Free energy of the three-level solid-on-solid model on the bilayer square lattice

The infinite bilayer square lattice has sites A and B in each cell (x,y). The bonds are A–A(1,0), A–A(0,1), A–B, B–B(1,0), B–B(0,1) and their translates, where a bare letter means cell 0. Each site has a height h = 0 to 2, with steps gᵢⱼ = |hᵢ − hⱼ|, and eᵢ is 1 at either wall (h = 0 or 2) and 0 between them. The Boltzmann weight has a factor (5/6)^gᵢⱼ for each bond and 3^eᵢ for each site. Z sums these weights on a box of N sites with free boundaries. Bound p = lim (ln Z)/N, which is −βf per site.

Bounds are rounded outwards (lower ones down, upper ones up). Gaps and percentages come from the printed numbers.

Give the states 0, 1, 2 independent probabilities (5/12, 1/6, 5/12) on every site. By Gibbs–Bogoliubov, p is at least any state's entropy plus its mean log weight, here 1.0282 + (175/72) ln(5/6) + (5/6) ln 3, so p ≥ 1.5005.

Order the sites by y, then x, then letter, and write the weight as a product of one factor W per site, which depends on that site and on a few earlier ones, its shield. Summing over the last site turns its W into a number R(shield), and so on backwards, so each site multiplies Z by between min R and max R. Moving a positive factor from some sites in one W to their translates in another leaves p unchanged, and can make R more even. Each site is numbered 0, and its shield 1, 2, … is the first k of its list, but always includes those before the semicolon, with which it interacts.
A: A(−1,0), A(0,−1); B(−1,0), A(1,−1), B(0,−1), B(1,−1), A(2,−1)
B: A, B(−1,0), B(0,−1); B(1,−1), B(2,−1), A(1,−1), A(−1,0)
Shield states are listed up to reflecting the heights.

With nothing moved, only the sites that interact with site 0 matter.
A: W = (5/6)^(g₀₁ + g₀₂) · 3^e₀, so R(00) = 3 + 25/36 + 625/432 = 2221/432, R(01) = R(10) = 5/2 + 5/6 + 125/72 = 365/72, R(02) = 2×25/12 + 25/36 = 175/36, R(11) = 2×25/12 + 1 = 31/6.
B: W = (5/6)^(g₀₁ + g₀₂ + g₀₃) · 3^e₀, so R(000) = 3.0000 + 0.5787 + 1.0047 ≈ 4.583, R(001) = R(010) = R(100) = 2.500 + 0.694 + 1.206 = 4.400, R(002) = R(020) = R(022) = 2.083 + 0.579 + 1.447 = 4.109, R(011) = R(101) = R(110) = 2.083 + 0.833 + 1.447 = 4.363, R(012) = R(021) = R(102) = 2×1.7361 + 0.6944 ≈ 4.167, R(111) = 2×1.736 + 1 = 4.472.
Hence, rounding outwards, 175/36 × 4.108 ≤ e^(2p) ≤ 31/6 × 4.584, and 1.497 ≤ p ≤ 1.583.

At k = 4, move factors from 1,2 of A to 0,4 of A; 1,2 of B to 0,3 of A and 2,3 of B to 0,4 of B.
A: W = (5/6)^(g₀₁ + g₀₂) · 3^e₀ · (40/41)^(g₀₃ + g₀₄ − g₁₂). The 41 sums run from R(0022) = 2.718 + 0.661 + 1.447 = 4.826 to R(0100) = 2.563 + 0.813 + 1.612 = 4.988.
B: W = (5/6)^(g₀₁ + g₀₂ + g₀₃) · 3^e₀ · (41/40)^(−g₀₄ + g₁₂ + g₂₃). The 41 sums run from R(0022) = 2.0833 + 0.5932 + 1.5200 ≈ 4.197 to R(0100) = 2.6266 + 0.7118 + 1.2056 = 4.544.
Hence, rounding outwards, 4.825 × 4.196 ≤ e^(2p) ≤ 4.988 × 4.545, and 1.503 ≤ p ≤ 1.561.

At k = 5, move factors from 1,2 of A to 0,4 of A; 1,2 of B to 0,3 of A; 1,3 of B to 0,5 of A and 2,3 of B to 0,4 of B.
A: W = (5/6)^(g₀₁ + g₀₂) · 3^e₀ · (50/51)^(g₀₄ − g₁₂) · (43/44)^(g₀₃ + g₀₅). The 122 sums run from R(00222) = 2.630 + 0.650 + 1.447 = 4.727 to R(00000) = 3.0000 + 0.6502 + 1.2684 ≈ 4.919.
B: W = (5/6)^(g₀₁ + g₀₂ + g₀₃) · 3^e₀ · (44/43)^(−g₀₄ + g₁₂ + g₁₃ + g₂₃). The 122 sums run from R(11100) = 1.736 + 0.977 + 1.658 = 4.371 to R(00100) = 2.6176 + 0.7106 + 1.2056 ≈ 4.534.
Hence, rounding outwards, 4.727 × 4.371 ≤ e^(2p) ≤ 4.919 × 4.534, and 1.514 ≤ p ≤ 1.553.

Next, arbitrary moved factors are optimized for each side separately, the lower one by a local search. The upper bound is then the Markov entropy decomposition, which replaces the entropy per site by that of a site given its shield. Gaps are relative to Δ = p − 1.4259, the gain over uniformly random states, which is 0.106 at the midpoint of the best bounds.
k | shield states | p ≥ | p ≤ | gap/Δ | time
2 | 19 | 1.505 | 1.579 | 70% | 0.2 s
3 | 28 | 1.505 | 1.559 | 51% | 0.1 s
4 | 82 | 1.516 | 1.550 | 32% | 0.2 s
5 | 244 | 1.526 | 1.539 | 12% | 0.5 s
6 | 730 | 1.5294 | 1.5350 | 5.3% | 0.8 s
7 | 2,188 | 1.5303 | 1.5340 | 3.5% | 4 s

Adding B(0,−1) for A and B(2,−1) for B at k = 5 divides the gap by 2.6, while adding B(−1,0) for A at k = 3 removes 27% of it. The Bethe approximation, 1.5309, is not excluded by the bounds. At k = 5, the upper bound is 1.583 with nothing moved, 1.579 with one-site factors and 1.539 with pairs, as with all factors.

The local distribution that attains the k = 7 upper bound has, uncertified, ⟨gᵢⱼ⟩ = 0.815 and ⟨eᵢ⟩ = 0.849, against 0.972 and 0.833 in the product state. With the weight 3^(eᵢ) changed to w^(eᵢ), w = 5/2 gives p ≤ 1.3818 and w = 18/5 gives p ≤ 1.6912. As p is convex in ln w, with slope ⟨eᵢ⟩, chords to p ≥ 1.5303 prove 0.814 ≤ ⟨eᵢ⟩ ≤ 0.883, averaged over sites.